Delsarte–Yudin and Cohn–Woo three-point bounds for 18 axes on ℝP⁹ with the Coulomb repulsion 1/r

N = 18 undirected axes in ℝ¹⁰ act as classical particles. Two at an angle θ have the distance r = sin θ. The energy E sums 1/r over all 153 pairs, and E₀ is its minimum.

Bounds are rounded outwards (lower ones down, upper ones up). The percentages that pairs and triples leave or close come from the printed bounds.

With t = cos²θ, a pair has f(t) = 1/(1 − t)^(1/2). The zonal polynomials of ℝP⁹ are P₁ = (10t − 1)/9, P₂ = (56t² − 24t + 1)/33, P₃ = (1344t³ − 1120t² + 210t − 5)/429, P₄ = (8448t⁴ − 10752t³ + 4032t² − 448t + 7)/1287, … By the addition theorem, each structure factor S_k = 1 + (1/9) Σ_pairs P_k(t) is a sum of squares. For h = Σ c_k P_k,
E = 162 c₀ − 9 h(1) + Σ_pairs (f − h) + 9 Σ_(k≥1) c_k S_k,
so E₀ ≥ 162 c₀ − 9 h(1) if h ≤ f and c₁, c₂, … ≥ 0.

Where should h touch f? The uniform moments are ⟨t^j⟩ = 1/10, 1/40, … If S₁ to S_m vanished, a particle's 17 partners would have Σ t^j = 18⟨t^j⟩ − 1 = 4/5, −11/20, … up to j = m. Rule m, the Gauss or Radau quadrature for these sums, puts w partners at each root t of a polynomial. As f's derivatives are nonnegative, its Hermite interpolant there is an h ≤ f. Each has c_k ≥ 0, and proves E₀ ≥ 9 Σ w f. The last column is the rule's own 1 + Σ w P_(m+1)(t), which no real configuration can make negative. All entries are calculated from the unrounded t and w.
m | polynomial | t (w) | f(t) | lower bound | S_(m+1)
1 | 85t − 4 | 0.047 (17) | 1.024 | 156.7322 | 1.0
At m = 2, the rule has a root outside (0, 1). Rule 1 has S₃ = 1.1, S₄ = 0.92, S₅ = 1.1, S₆ = 0.97, S₇ = 1.0, and nothing negative up to k = 12, so by duality those degrees add nothing.

The tangent at t = 0.05 is, to 6 decimals,
h = 1.025978 + 0.539989(t − 0.05)
= 0.998979 + 0.539989t
= 1.052978 + 0.48599 P₁.
Here f − h = (t − 0.05)² f⁽²⁾(ξ)/2 ≥ 0, h(1) = 1.538968 and E₀ ≥ 156.731.

Rule 1 needs equiangular axes with Σ_z (x·z)(z·y) = (9/5) x·y. Among the 16 triangles on a pair, positive minus negative products of cosines would number (−1/5)/√t = −0.922, so 7.539 would be positive, which isn't an integer. About one particle, each of its partners would see others at azimuthal cosines 0.178 (×7.539), −0.277 (×8.461), so (from the unrounded values) their structure factors on S⁸ would start 0, 0, 1.19, 0.97, 1.01, 1.13.

For three distinct particles x, y, z let u = x·y, v = x·z, p = y·z − uv and q = (1 − u²)(1 − v²). The zonal polynomials of the azimuths about x become Q₀ = 1, Q₁ = p, Q₂ = (9p² − q)/8, Q₃ = (11p³ − 3pq)/8, Q₄ = (143p⁴ − 66p²q + 3q²)/80, Q₅ = (39p⁵ − 26p³q + 3pq²)/16, … Averaged over triples, for i, j of the parity of k, M_k[i, j] = 16⟨u^i v^j Q_k⟩ + ⟨u^(i+j) (1 − u²)^k⟩ is positive semidefinite, by the same addition theorem, and the Gram determinant requires q ≥ p². A semidefinite program adds this up to total degree D, and interval arithmetic verifies its bound (D = 20 lost precision and is left out).
D | moments | nearest shells t (w) with w > 0.06, uncertified | lower bound | seconds
8 | 14 | 0.05 (17) | no gain | 0.2
12 | 33 | 0.05 (17) | no gain | 0.4
16 | 63 | 0.05 (17) | no gain | 0.98

The best of 1000 numerical descents has, numerically, 12 kinds of site, with t from 0.002 to 0.078. Its verified energy gives 156.7322 ≤ E₀ ≤ 156.7530. Random positions average 162.842, so the correlation energy (the amount that the upper bound saves) is 6.089. Pairs alone leave 0.34% of the correlation energy. Triples close 0% of that at D = 8, 0% at D = 12 and 0% at D = 16, leaving 0.34%.